Cutting a C₂₃H₁₇ anion with four hexagons into fragments: lower bounds in the Hubbard model

The neutral parent is C₂₃H₁₇, with the SMILES [CH]1C=C(C=CC=Cc2ccccc2)c2cccc3cccc1c23. Its 23 carbons, numbered in that order, have one π orbital each, and the 26 bonds are 1–2–…–13, 14–15–…–23, 1–22, 3–14, 8–13, 14–23 and 18–23. The Hamiltonian is H = −t Σ hᵢⱼ + U Σ nᵢ↑nᵢ↓, where hᵢⱼ = Σσ (c†ᵢσ cⱼσ + h.c.) hops along a bond. Here t = 1 and U = 4, so energies are in units of t.

We bound E₀, the lowest energy of this finite lattice model with 24 π electrons, using interacting pieces of at most six atoms.

Bounds are rounded outwards (lower ones down, upper ones up). Gaps and percentages come from the printed numbers.

From above, the best determinant found, which breaks spin symmetry with |n↑ − n↓| up to 0.77, gives −8.908 and a matrix-product state of bond dimension 300 gives E₀ ≤ −12.101, with a hopping energy of −25.7. For a lower bound, put xᵢ = nᵢ − 1 and qᵢ = xᵢ²/2. Since Σxᵢ = 1, the on-site terms equal 4Σqᵢ + 2, and any multiple μ(Σxᵢ − 1) can be subtracted. If H is cut into pieces, E₀ is at least the sum of their lowest eigenvalues, each taken over all electron numbers N and spins S (Anderson's bound).

Start with the bonds. Each term is shared equally among those of the 26 pieces that contain it. Here μ = 2.4, which leaves a constant of 4.4. Like pieces share a row.

piece | how many | N, S | energy ≥
−h₁₂ + 2(q₁ + q₂) − 1.2(x₁ + x₂) | 12 | 2, 0 | −1.237
−h₁,₂₂ + 2q₁ + (4/3)q₂₂ − 1.2x₁ − 0.8x₂₂ | 10 | 2, 0 | −1.350
−h₃,₁₄ + (4/3)(q₃ + q₁₄) − 0.8(x₃ + x₁₄) | 4 | 2, 0 | −1.442

So E₀ ≥ 4.4 − 12×1.237 − 10×1.350 − 4×1.442 = −29.712. The pieces' ground states disagree: ⟨q₁⟩ is 0.138 in {1, 2} but 0.158 in {1, 22} (the symmetry-averaged trial state has 0.126). Moving a little of a term to the piece where it contributes the higher energy raises the sum.

The next table tunes the shares, then adds a free-electron piece that spans the whole graph (its minimum is −Σ|one-electron levels|), and then lets overlapping pieces trade terms Sᵢ·Sⱼ, xᵢxⱼ and longer hops that cancel in the sum. Each entry has its own tuned μ. A linking piece is a bond that those rings miss, with its neighbours if that makes at most six.

pieces | how many | atoms in each | equal | tuned | free piece | trades | gap/hopping energy | seconds
bonds | 26 | 2 | −29.64 | −29.53 | −22.52 | −22.52 | 41% | 4.5
stars (an atom and its neighbours) | 23 | 3–4 | −17.46 | −15.72 | −15.72 | −15.55 | 13% | 7.7
connected triples | 35 | 3 | −19.24 | −17.86 | −17.36 | −17.14 | 20% | 12
hexagons with linking pieces | 9 | 4–6 | −15.48 | −14.53 | −14.48 | −14.29 | 8.5% | 23
connected sets of four | 54 | 4 | −19.03 | −15.01 | −15.01 | −14.52 | 9.4% | 80
bonds with all their neighbours | 26 | 4–6 | −17.10 | −14.64 | −14.64 | −14.08 | 7.7% | 75

For the bonds with all their neighbours, the three steps remove 49%, 0% and 11% of the equal shares' gap.

Here is a whole certificate on the hexagons with linking pieces, with the shares from the column “tuned” rounded. Here μ = 1.1, which leaves a constant of 3.1. Two pieces are left with no terms. A piece's slack is its mean in the trial state less its bound.

piece | copies | N, S | energy ≥ | slack
−(h₁₂ + h₁,₂₂) − 0.4(h₂₃ + h₁₄,₂₃) − 0.3h₃,₁₄ − 0.5h₂₂,₂₃ + 4q₁ + 3.4q₂ + 0.6q₃ + 1.1q₁₄ + 2.1q₂₂ + 1.4q₂₃ − 1.1x₁ − 0.9x₂ − 0.4(x₃ + x₂₂) − 0.3x₁₄ − 0.2x₂₃ | 1 | 6, 0 | −2.505 | 0.504
−0.6h₂₃ − h₃₄ − 0.7h₃,₁₄ − 0.4h₄₅ + 0.6(q₂ + q₁₄) + 3.4q₃ + 2.9q₄ + 0.4q₅ − 0.2x₂ − 0.7(x₃ + x₄) − 0.3x₅ − 0.1x₁₄ | 1 | 6, 0 | −1.900 | 0.353
−0.6(h₄₅ + h₆₇) − h₅₆ + 1.1q₄ + 3.6q₅ + 3.4q₆ + 0.8q₇ − 0.4(x₄ + x₇) − 0.8(x₅ + x₆) | 1 | 5, 1/2 | −1.547 | 0.205
−0.4h₆₇ − h₇₈ − 0.5(h₈₉ + h₈,₁₃) + 0.6(q₆ + q₉ + q₁₃) + 3.2q₇ + 2.8q₈ − 0.3x₆ − 0.7x₇ − 0.6x₈ − 0.1(x₉ + x₁₃) | 1 | 5, 1/2 | −1.607 | 0.308
−0.5(h₈₉ + h₈,₁₃) − (h₉,₁₀ + h₁₀,₁₁ + h₁₁,₁₂ + h₁₂,₁₃) + 1.2q₈ + 3.4(q₉ + q₁₃) + 4(q₁₀ + q₁₁ + q₁₂) − 0.5x₈ − (x₉ + x₁₃) − 1.1(x₁₀ + x₁₁ + x₁₂) | 1 | 7, 1/2 | −3.133 | 0.141
−(h₁₄,₁₅ + h₁₅,₁₆ + h₁₆,₁₇ + h₁₇,₁₈) − 0.6h₁₄,₂₃ − 0.5h₁₈,₂₃ + 2.3q₁₄ + 4(q₁₅ + q₁₆ + q₁₇) + 2q₁₈ + 1.5q₂₃ − 0.7x₁₄ − 1.1(x₁₅ + x₁₆ + x₁₇) − 0.6x₁₈ − 0.5x₂₃ | 1 | 6, 0 | −3.496 | 0.490
−(h₁₈,₁₉ + h₁₉,₂₀ + h₂₀,₂₁ + h₂₁,₂₂) − 0.5(h₁₈,₂₃ + h₂₂,₂₃) + 2q₁₈ + 4(q₁₉ + q₂₀ + q₂₁) + 1.9q₂₂ + 1.1q₂₃ − 0.5x₁₈ − 1.1(x₁₉ + x₂₀ + x₂₁) − 0.7x₂₂ − 0.4x₂₃ | 1 | 6, 0 | −3.508 | 0.492

So E₀ ≥ 3.1 − 2.505 − 1.900 − 1.547 − 1.607 − 3.133 − 3.496 − 3.508 = −14.596. The slacks add up to 2.493, which is this certificate's gap up to rounding, and 20% of that lies in the piece on {1, 2, 3, 14, 22, 23}. The best entry in the table of all the cuts gives −14.08 ≤ E₀ ≤ −12.101.